Spin-polarized electrons in the n = 2 Landau level at ν = 2/5 with Thomas–Fermi repulsion: bounds in the thermodynamic limit

Spin-polarized electrons are restricted to the n = 2 Landau level of the infinite plane, at filling ν = 2/5. In units of the magnetic length ℓ and e²/ℓ, the potential's Fourier transform is 2πf(q)/q with f = q/(1/2 + q), the level's form factor is F(q) exp(−q²/4) with F = 1 − q² + (1/8) q⁴, and a uniform background cancels the q = 0 term. Bound e, the least energy per particle of a translation-invariant state.

Bounds are rounded outwards (lower ones down, upper ones up). Gaps come from the printed numbers.

A full level has the exchange energy −X, with X = ½∫ f F² exp(−q²/2) dq ≈ 0.20827 (rounded up), and uniform Hartree–Fock has e₀ = −νX ≈ −0.0833. Fourier components b_G of the local filling add Σ b_G² U(G)/(2ν), where U is the direct minus the exchange potential. These periodic states (the crystals are triangular), averaged over translations, bound e from above. Each shows its first shells with |b_G| > 0.002, with U at the unrounded G, and r collects the other shells and the rounding.
Stripes of wave number 1, G ≈ 1.00, 2.00, 3.00: e₀ + (5/4)·[2·0.303²·(−0.142) + 2·0.094²·(−0.075) + 2·0.062²·(−0.078) + r] ≤ −0.1193, with r ≈ −0.00083.
Electron crystal, G ≈ 1.70, 2.95, 3.41: e₀ + (5/4)·[6·0.193²·(−0.068) + 6·0.048²·(−0.079) + 6·0.018²·(−0.075) + r] ≤ −0.103, with r ≈ −8×10⁻⁵.
Two-electron bubbles, G ≈ 1.20, 2.09, 2.41: e₀ + (5/4)·[6·0.177²·(−0.125) + 6·0.012²·(−0.079) + 6·0.042²·(−0.087) + r] ≤ −0.117, with r ≈ −0.003.
Three-electron bubbles, G ≈ 0.98, 1.70, 1.97: e₀ + (5/4)·[6·0.174²·(−0.141) + 6·0.019²·(−0.068) + 6·0.047²·(−0.074) + r] ≤ −0.1205, with r ≈ −0.00309.

The pair projector on relative angular momentum m has the Fourier transform 4π L_m(q²) exp(−q²/2), with Laguerre's L_m. A positive-definite interaction costs at least its Hartree energy less its self-energy, which for that projector is ν − (−1)^m per particle. Pairs with even m don't occur, so their energies can be changed freely, and the others can be lowered. So add any pair energies w_m with w_m ≤ 0 for odd m and P(q) = f F² + 2q Σ w_m L_m(q²) ≥ 0 for q ≥ 0. Then e ≥ −X − (3/5) Σ_even w_m + (7/5) Σ_odd w_m.
With w₀, …, w₆ = −0.0556, 0, −0.0342, −0.0054, −0.0492, −0.0058, 0, Σ w_m L_m(x) = −0.1502 + 0.3104 x − 0.4036 x²/2! + 0.2602 x³/3! − 0.0782 x⁴/4! + 0.0058 x⁵/5!, at x = q². An exact root count shows P ≥ 0, with local minima of 0.00025 at q ≈ 1.09, 0.0038 at q ≈ 2.65 and 0.18 at q ≈ 3.91. So e ≥ −0.20827 + (−3/5)·(−0.139) + (7/5)·(−0.0112) ≥ −0.1406.

The table gives the best such bound, with w_m to six places, as more m are used, so its rows are separate certificates that can beat the more coarsely rounded working above. It also describes the dual optimum (uncertified): the rings where P = 0, which carry all its structure factor, and its pairs per particle in each channel, which would be 4/5 without correlations.
m ≤ | e ≥ | gap | first rings, q | pairs, m = 1, 3, … | time
0 | −0.2083 | 236% | – | – | 30 ms
2 | −0.2083 | 236% | – | – | 0.2 s
4 | −0.2083 | 236% | – | – | 0.2 s
6 | −0.1404 | 53% | 1.09, 2.65, 3.92 | 0.88, 0, 0 | 0.2 s
8 | −0.1399 | 52% | 1.11, 2.63, 3.78 | 0.85, 0, 0, 2.16 | 0.2 s
12 | −0.1399 | 52% | 1.11, 2.62, 3.73 | 0.84, 0, 0, 2.23 | 0.2 s
20 | −0.1399 | 52% | 1.11, 2.62, 3.62 | 0.84, 0, 0, 2.25 | 0.2 s
32 | −0.1399 | 52% | 1.11, 2.62, 3.62 | 0.85, 0, 0, 2.24 | 0.7 s
So −0.1399 ≤ e ≤ −0.1205, with the lower bound from the row m ≤ 8, whose own certificate isn't printed. Gaps are shares of e₀ − (−0.1205) = 0.0372, and include the trial state's error.

Other fillings, with m ≤ 20:
ν | e ≥ | e ≤ | best state tried
1/6 | −0.0917 | −0.0833 | electron crystal
1/4 | −0.1106 | −0.0983 | two-electron bubbles
1/3 | −0.1273 | −0.1113 | two-electron bubbles
1/2 | −0.1529 | −0.1349 | stripes of wave number 1